Positive kernels for the spin-½ chain with Heisenberg couplings 1/r³ and short-range Heisenberg bonds

Each site n ∈ ℤ has a spin Sₙ of length ½ (ħ = 1), and

H = Σₙ Σᵣ J(r) Sₙ·Sₙ₊ᵣ + Σₙ [−1.5 Sₙ·Sₙ₊₁],

with J(r) = 1/r³ for every r ≥ 1. Bound the ground-state energy per site, e, with no cut-off on the range.

Bounds are rounded outwards (lower ones down, upper ones up), and each term of a lower bound, such as the self-energy, is rounded down. Gaps and percentages come from the printed numbers.

For a block of ℓ adjacent spins with total spin T, let Q(ℓ) = T² ≥ 0. Summed over positions, it holds each pair at distance r < ℓ with weight 2(ℓ − r), and each Sₙ² with weight ℓ. Since J = 1, 1/8, 1/27, 1/64, 1/125, 1/216, … is convex, the numbers a(ℓ) = [J(ℓ − 1) − 2J(ℓ) + J(ℓ + 1)]/2 are positive: a(4) ≈ 0.00689, a(5) ≈ 0.00213, a(6) ≈ 0.000828, a(7) ≈ 0.000376, …. Per site, the sum of a(ℓ)Q(ℓ) over ℓ ≥ 4 is ½G(0) Sₙ² + Σᵣ G(r) Sₙ·Sₙ₊ᵣ, where G equals J for r ≥ 3 and continues inwards along a straight line, G(2) = 101/1728, G(1) = 23/288 and G(0) = 175/1728. G is called a positive kernel because this operator is nonnegative. Odd blocks have half-integer spin and Q ≥ 3/4, so it is even at least (3/4)[a(5) + a(7) + …] ≥ 0.0020.

Taking that operator out of H leaves J − G = 265/288 at r = 1 and 115/1728 at r = 2, the short-range terms, and the self-energy −(175/3456) Sₙ² = −175/4608. Apart from that constant, this is the sum of the translates of

K = −(167/576) (S₁·S₂ + S₂·S₃) + (115/1728) S₁·S₃,

and so at least K's lowest level per site. The sectors of K begin at −115/2304 ≈ −0.050 for total spin ½ (2 multiplets) and −887/6912 ≈ −0.12833 for 3/2 (1). So e ≥ −0.1284 − 0.038 + 0.002 = −0.1644.

A matrix-product state of bond dimension 24, with blocks of over 49 spins bounded piecewise by Cauchy–Schwarz, gives e ≤ −0.1068. It has ⟨Q(4)⟩ = 3.43, ⟨Q(5)⟩ = 3.36, ⟨Q(6)⟩ = 2.93, ⟨Q(7)⟩ = 2.49 and ⟨Q(12)⟩ = 3.47. Its Σ a(ℓ)[⟨Q(ℓ)⟩ − min Q(ℓ)] over 4 ≤ ℓ ≤ 49 is 0.0334, which is 58% of the gap from −0.1068 down to −0.1644.

Using only blocks with ℓ ≥ 6 gives G(0), …, G(4) ≈ 0.0249, 0.0215, 0.0181, 0.0147, 0.01137, so J − G ≈ 0.9785, 0.1069, 0.0223, 0.0043. Sharing each remaining term unevenly among its copies on five spins gives

K = −0.11 S₁·S₂ − 0.15075 S₂·S₃ − 0.15075 S₃·S₄ − 0.11 S₄·S₅ + 0.05 S₁·S₃ + 0.0069 S₂·S₄ + 0.05 S₃·S₅ + 0.01115 S₁·S₄ + 0.01115 S₂·S₅ + 0.0043 S₁·S₅.

The sectors of K begin at −0.1067 for total spin ½, −0.1058 for 3/2 and −0.097 for 5/2. So e ≥ −0.1067 − 0.0094 (self-energy) + 0.0004 (odd blocks) − 0.0001 (rounding of the couplings) = −0.1158.

Below, couplings that fit in a cluster are bounded by minimizing over density matrices with equal left and right marginals. The longer ones are each set to their least value, −0.75 J(r), or absorbed in a kernel that equals J at those distances. It is the straight line, or an optimized one that may hold any squares of weighted sums of 25 adjacent spins and reweight the odd blocks. A gap is the distance to −0.1068 as a fraction of |e| ≈ 0.1068.

spins | ΣJ beyond the cluster | bond by bond | gap | straight line | gap | optimized | gap | its time
3 | 0.077 | −0.152 | 42% | −0.1643 | 54% | −0.124 | 16% | 0.1 s
4 | 0.040 | −0.148 | 39% | −0.123 | 15% | −0.118 | 10% | 0.1 s
5 | 0.024 | −0.137 | 28% | −0.1155 | 8.1% | −0.1148 | 7.5% | 0.09 s
6 | 0.016 | −0.130 | 22% | −0.1155 | 8.1% | −0.1148 | 7.5% | 0.1 s
7 | 0.012 | −0.124 | 16% | −0.1134 | 6.2% | −0.1130 | 5.8% | 0.4 s
8 | 0.0088 | −0.121 | 13% | −0.1134 | 6.2% | −0.1130 | 5.8% | 0.3 s
9 | 0.0069 | −0.1153 | 8.0% | −0.1100 | 3.0% | −0.1098 | 2.8% | 0.8 s
10 | 0.0055 | −0.1126 | 5.4% | −0.1090 | 2.1% | −0.1088 | 1.9% | 4 s

Altogether −0.1088 ≤ e ≤ −0.1068. The lower bound comes from the table's optimized entry for ten spins, by a separate certificate that is not printed. On ten spins the optimized kernel leaves a gap of 0.0020, 2.9 times smaller than the 0.0058 from bounding far bonds one by one. The kernels there, and the uncertified means of Sₙ·Sₙ₊ᵣ, are:

r | J | straight-line G | optimized G | mean with the optimized G | in the trial state
0 | – | 0.0035 | 0.0028 | – | –
1 | 1.0 | 0.0032 | 0.0026 | 0.178 | 0.176
2 | 0.13 | 0.0030 | 0.0025 | −0.030 | −0.031
3 | 0.037 | 0.0027 | 0.0024 | −0.268 | −0.252
4 | 0.016 | 0.0025 | 0.0022 | −0.342 | −0.303
5 | 0.0080 | 0.0022 | 0.0020 | −0.213 | −0.183
6 | 0.0046 | 0.0020 | 0.0018 | −0.004 | −0.002
7 | 0.0029 | 0.0017 | 0.0016 | 0.172 | 0.135
8 | 0.0020 | 0.0015 | 0.0013 | 0.240 | 0.173
9 | 0.0014 | 0.0012 | 0.0011 | 0.173 | 0.110